Weighted clusters for the spin-1/2 Heisenberg model in a field on a four-coordinated hexagonal net, J = (1, 1, 1), h = 3

Spins 1/2 sit on an infinite four-coordinated hexagonal net. Its 3D cell has six sites (A1 to A6), and A2(0,0,1) is A2 shifted by (0,0,1) cells. Each cell's twelve bonds form three symmetry classes:
class 1, J₁ = 1: A1–A2(0,0,1), A3–A4, A5–A6(0,0,1) (making dimers)
class 2, J₂ = 1: A1–A3, A1–A3(0,−1,0), A2–A5, A2–A5(1,0,0), A4–A6, A4–A6(1,1,0) (making chains)
class 3, J₃ = 1: A1–A2, A3–A4(0,0,1), A5–A6 (making dimers)
H = Σ J Sᵢ·Sⱼ − h Σ Sᶻᵢ counts each bond once, with h = 3 and ħ = 1. Bound the ground-state energy per site, e.

Bounds are rounded outwards (lower ones down, upper ones up), and a tiny safety margin can shift even round values. Unless stated otherwise, gaps and percentages come from the printed numbers.

Let c₁, c₂, c₃ be the means of ⟨S·S⟩ over each class and m that of ⟨Sᶻ⟩ over the sites. Then e = 0.5 c₁ + c₂ + 0.5 c₃ − 3m. Let each bond take the field 0.75 |J| from each end. One bond splits by its total Sᶻ, with levels −0.75, 0.25, −0.5, 1. Term by term, e ≥ −2 × 0.75 = −1.5000.

Any state bounds e from above. These repeat a unit along the given cell vectors, perhaps with commuting or disjoint gates on top, so that interval arithmetic can evaluate them on the infinite lattice.
optimized unit | repeated by | e ≤
six unentangled spins | (1,0,0) (0,1,0) (0,0,1) | −1.0625 + 10⁻⁶
six spins with 12 commuting gates exp(−iθSᶻSᶻ), one a bond, in local axes | (1,0,0) (0,1,0) (0,0,1) | −1.0899
one 12-site cluster | (1,1,−1) (1,0,0) (0,1,1) | −1.0814
one 12-site cluster joined by three 4-site gates | (1,1,−1) (1,0,0) (0,1,1) | −1.0944

For Anderson's cluster bound, spread one cell's total couplings, 3 for c₁, 6 for c₂, 3 for c₃ and −18 for m, over the matching terms in a cluster, to make an operator W. Averaged over its symmetry copies, ⟨W⟩ = 6e in the ground state, so e ≥ λ/6 for its lowest eigenvalue λ. The weights can be tuned, and other terms added with weights that cancel over equivalent places, since neither changes that average. These are five of 38 clusters tried with tuned weights, each the best trade-off of bound and simplicity in its size range, except IV, picked as a weaker contrast:
I, A1 with its four neighbours and two further sites: A1, A2, A2(0,0,1), A3, A3(0,−1,0), A5, A5(1,0,0)
II, a class-2 bond with its six neighbours: A1, A3, A2, A4(0,0,1), A4, A2(0,0,1), A1(0,1,0), A3(0,−1,0)
III, a class-1 bond with its six neighbours and four further sites: A1, A2(0,0,1), A2, A1(0,0,1), A3, A3(0,−1,0), A5(0,0,1), A5(1,0,1), A4(0,0,1), A6(0,0,1), A4(0,−1,1), A6(1,0,1)
IV, a hexagon with six of its twelve neighbours: A1, A2, A1(0,0,−1), A3(0,0,−1), A4, A3, A5, A6, A2(0,0,−1), A4(0,0,1), A5(1,0,0), A6(1,1,0)
V, a class-2 bond with its six neighbours and six further sites: A1, A3, A2, A4(0,0,1), A4, A2(0,0,1), A1(0,1,0), A3(0,−1,0), A5, A6(0,0,1), A6, A5(0,0,1), A1(0,0,1), A3(0,0,−1)

The table has certified lower bounds on e, with the number of free weights in brackets. The gap is from a row's best bound to the best trial state's energy, relative to that energy's magnitude, 1.0944.
cluster | sites | bonds by class | equal weights | tuned weights | added pair terms | added three-site terms | gap | seconds
I | 7 | 1+4+1 | −1.5740 | −1.1625 (5) | −1.1579 (11) | −1.1562 (33) | 5.6% | 0.4
II | 8 | 2+3+2 | −1.4607 | −1.1483 (4) | −1.1390 (10) | −1.1389 (25) | 4.1% | 0.3
III | 12 | 1+6+6 | −1.4838 | −1.1385 (5) | −1.1290 (17) | −1.1280 (57) | 3.1% | 6
IV | 12 | 2+6+5 | −1.4413 | −1.1434 (9) | −1.1304 (41) | −1.1279 (193) | 3.1% | 47
V | 14 | 3+7+6 | −1.3390 | −1.1342 (12) | −1.1192 (60) | not run | 2.3% | 36
On V, tuned weights close 84% of the gap from −1.3390 and added pair terms 6.1%.

Number the sites of III from 1 to 12. Each row's terms share its weight evenly.
for | terms | equal weight | mean in a ground state of that W | tuned weight
c₁ | 1–2 | 3 | −0.710 | 3
c₂ | 1–5, 1–6, 2–7, 2–8 | 4 | −0.061 | 5.8
c₂ | 9–10, 11–12 | 2 | 0.250 | 0.2
c₃ | 1–3, 2–4 | 1 | −0.020 | 1.7
c₃ | 5–9, 6–11, 7–10, 8–12 | 2 | 0.245 | 1.3
m | 1, 2 | −3 | 0.020 | −10.8
m | 3, 4 | −3 | 0.498 | −1
m | 5, 6, 7, 8 | −6 | 0.491 | −5
m | 9, 10, 11, 12 | −6 | 0.500 | −1.2
Equal weights let m be 0.020 on site 1 but 0.500 on the equivalent site 9. Tuning gives these two terms the weights −5.4 and −0.30, and both means become 0.290 in a mixture of the tuned W's lowest states. For total Sᶻ = 1, 2, 3, 4, 5, W's lowest levels are −6.5606, −6.7439, −6.8317, −6.8304, −6.7138, and no other sector goes below the least of them. With these rounded weights, interval Cholesky factorization proves W ≥ −6.8317, so e ≥ −1.1387. The table's −1.1385 comes from a separate certificate, with the weights tuned to seven decimals.

That optimum still tells apart operators that the lattice makes equivalent. Added terms equalize the sets (a), (b) and (c) in turn, each the best of up to four tried, using four of the twelve further free weights.
set | added terms | mean just before its turn | weight
(a) | SˣSˣ + SʸSʸ on 1–9, 1–11, 2–10, 2–12 | 0.132 | −1.86
(a) | SˣSˣ + SʸSʸ on 3–5, 3–6, 4–7, 4–8 | 0.186 | 1.74
(a) | SˣSˣ + SʸSʸ on 5–10, 6–12, 7–9, 8–11 | 0.149 | 0.12
(b) | SˣSˣ + SʸSʸ on 3–9, 3–11, 4–10, 4–12 | −0.158 | −0.3
(b) | SˣSˣ + SʸSʸ on 5–7, 6–8 | −0.139 | 0.3
(c) | Sᶻ₁Sᶻ₃, Sᶻ₂Sᶻ₄ | 0.067 | −1.34
(c) | Sᶻ₅Sᶻ₉, Sᶻ₆Sᶻ₁₁, Sᶻ₇Sᶻ₁₀, Sᶻ₈Sᶻ₁₂ | 0.070 | 1.34
The nine earlier weights are now 3, 5.8, 0.2, 3.21, −0.21, −12.03, −1.02, −4.05, −0.9. With this rounding, W ≥ −6.7769, so e ≥ −1.1295, a gain of 0.0092. With unrounded weights, the three steps bring 90.5%, 5.0% and 4.5% of the gain. The table's −1.1290 comes from a separate certificate, with all 17 free weights tuned to seven decimals.

The best lower bound is the table's entry for V with added pair terms, whose certificate isn't printed. So −1.1192 ≤ e ≤ −1.0944, which is 0.0319 to 0.0567 below the unentangled state's −1.0625.
uncertified mean | optimum of cluster V | best trial state | difference × coefficient in e
c₁ | −0.1023 | −0.0598 | 0.0213
c₂ | −0.1033 | −0.0633 | 0.0400
c₃ | −0.1002 | −0.0652 | 0.0175
m | 0.3049 | 0.3229 | −0.0540
The last column adds up to 0.0248, which is cluster V's gap.

Retuning cluster III, without added terms, at other values of h gives these bounds, beside its uncertified means:
h | e ≥ | c₁ | c₂ | c₃ | m
0 | −0.7380 | −0.38 | −0.37 | −0.35 | 0.00
1 | −0.7752 | −0.35 | −0.35 | −0.33 | 0.08
2 | −0.9053 | −0.27 | −0.29 | −0.26 | 0.18
4 | −1.5001 | 0.17 | 0.17 | 0.17 | 0.46
5 | −2.0001 | 0.25 | 0.25 | 0.25 | 0.50
7 | −3.0001 | 0.25 | 0.25 | 0.25 | 0.50
Used as a trial state at another h, the original ground state has energy e + (−m)(h − 3), which can't be below that row's bound. Since e ≤ −1.0944, h = 4 gives m ≤ (−1.5001 + 1.0944)/(−1) ≤ 0.406 and h = 2 gives m ≥ (−0.9053 + 1.0944)/1 ≥ 0.189.